Bounds on the spin states of a ligand-centred triangle of three spin-1/2 ions, with a hole

The cluster has five orbitals and six electrons, with model parameters in eV:
- ions A, B and C: orbital d₁ at ε = 0; U = 4
- ligand L: orbitals x and y at ε = 0; no interaction
Each atom has Σ εᵢnᵢ + U Σ nᵢ↑nᵢ↓. The hopping −t Σσ (c†ᵢσ cⱼσ + h.c.) has t = 0.6 for A(d₁)–L(x); t = −0.3 for B(d₁)–L(x) and C(d₁)–L(x); t = 0.52 for B(d₁)–L(y); t = −0.52 for C(d₁)–L(y).

E(S) is this finite model's lowest energy with total spin S. Which spin is lowest, and how much of the Hilbert space does a proof need?

Bounds are rounded outwards (lower ones down, upper ones up, after a tiny safety margin that can shift even round values). Differences and percentages come from the printed numbers.

Write n(s) for an atom with n electrons and spin s. The atomic multiplets used below are
- A, B and C: 0(0) at 0; 1(1/2) at 0; 2(0) at 4
- L: 0 for any filling

Sort the states of spin S into classes by the multiplet on each atom, merging classes that differ by a symmetry of the bond pattern. If a state's parts have lengths xₖ, then ⟨H⟩ ≥ Σ fₖxₖ² − 2Σ τₖₗxₖxₗ, where fₖ is class k's atomic energy and τₖₗ, for l < k, is the norm of the hopping between two classes. So this comparison matrix's lowest eigenvalue bounds E(S) from below. The matrix has nine classes for S = 0, seven classes for S = 1 and two classes for S = 2.

class | A B C L | f | τ to earlier rows, S = 0 | τ to earlier rows, S = 1 | τ to earlier rows, S = 2 | x² at the bound, S = 0 | true weight
1 | 1(1/2) 1(1/2) 0(0) 4(0) | 0 | – | – | no such state | 0.423 | 0.427
2 | 1(1/2) 1(1/2) 1(1/2) 3(1/2) | 0 | 1.04 to 1 | 0.949 to 1 | – | 0.499 | 0.507
3 | 2(0) 0(0) 0(0) 4(0) | 4 | – | no such state | no such state | 0.001 | 0.0004
4 | 2(0) 1(1/2) 0(0) 3(1/2) | 4 | 0.849 to 1, 1.20 to 3 | 0.849 to 1 | no such state | 0.027 | 0.021
5 | 2(0) 1(1/2) 1(1/2) 2(0) | 4 | 1.04 to 2, 0.735 to 4 | 1.06 to 2, 0.735 to 4 | no such state | 0.028 | 0.025
6 | 2(0) 1(1/2) 1(1/2) 2(1) | 4 | 0.735 to 2, 1.04 to 4 | 0.735 to 2, 0.849 to 4 | 0.735 to 2 | 0.019 | 0.018
7 | 2(0) 2(0) 0(0) 2(0) | 8 | 1.04 to 4 | no such state | no such state | 0.0005 | 0.0003
8 | 2(0) 2(0) 0(0) 2(1) | 8 | no such state | 0.849 to 4 | no such state | – | –
9 | 2(0) 2(0) 1(1/2) 1(1/2) | 8 | 0.949 to 5, 1.27 to 6, 0.849 to 7 | 0.900 to 5, 1.04 to 6, 0.600 to 8 | no such state | 0.002 | 0.001
10 | 2(0) 2(0) 2(0) 0(0) | 12 | 1.47 to 9 | no such state | no such state | 0.00002 | 0.00002

With their entries unrounded, the matrices' lowest eigenvalues are at least −1.3465, −1.2481 and −0.1310. Next, keep all states below a cut in f. Alone they give an upper bound. Keeping their coupling to the rest, whose own block is replaced by floors from its comparison matrix, gives a lower bound. For S = 0 the cuts keep 7, 34 and 49 of 50 states. The last row is a verified diagonalization, and the others took 0.09 s in all.

method | E(0) | E(1) | E(2)
classes by charge alone | ≥ −1.345 | ≥ −1.211 | ≥ −0.131
classes by multiplet | ≥ −1.347 | ≥ −1.249 | ≥ −0.131
cut at 1 eV | [−1.347, −1.039] | [−1.236, −0.949] | [−0.131, 0.001]
cut at 6 eV | [−1.322, −1.307] | [−1.198, −1.190] | [−0.131, −0.130]
cut at 10 eV | [−1.321, −1.320] | [−1.198, −1.197] | [−0.131, −0.130]
all states | [−1.3208, −1.3207] | [−1.1973, −1.1972] | [−0.1310, −0.1309]

For S = 0 the multiplet bound misses the last row's upper end by 0.0258 eV, or 2.0% of |E(0)|, which measures the gain from hopping. Making the true state's couplings between classes all negative changes nothing, so the slack comes from its parts not attaining the norms and floors. Finer classes needn't help: for S = 0 and 1, splitting the charge classes by multiplet lowers the bound. The ground state is a singlet, and the triplet is 123.4 to 123.6 meV higher. Given its upper bound, the rows down to classes by charge alone already exclude the other spins shown.

With every hopping scaled, the bound by multiplet and a numerical eigenvector give these brackets.

factor | E(0) | E(1) | E(2) | width/|E(0)|
0.25 | [−0.27840, −0.27801] | [−0.2561, −0.2539] | [−0.00844, −0.00843] | 0.14%
0.5 | [−0.5947, −0.5915] | [−0.550, −0.539] | [−0.03352, −0.03351] | 0.54%
1.5 | [−2.261, −2.178] | [−2.080, −1.951] | [−0.28404, −0.28403] | 3.8%
2 | [−3.324, −3.155] | [−3.021, −2.781] | [−0.48258, −0.48257] | 5.4%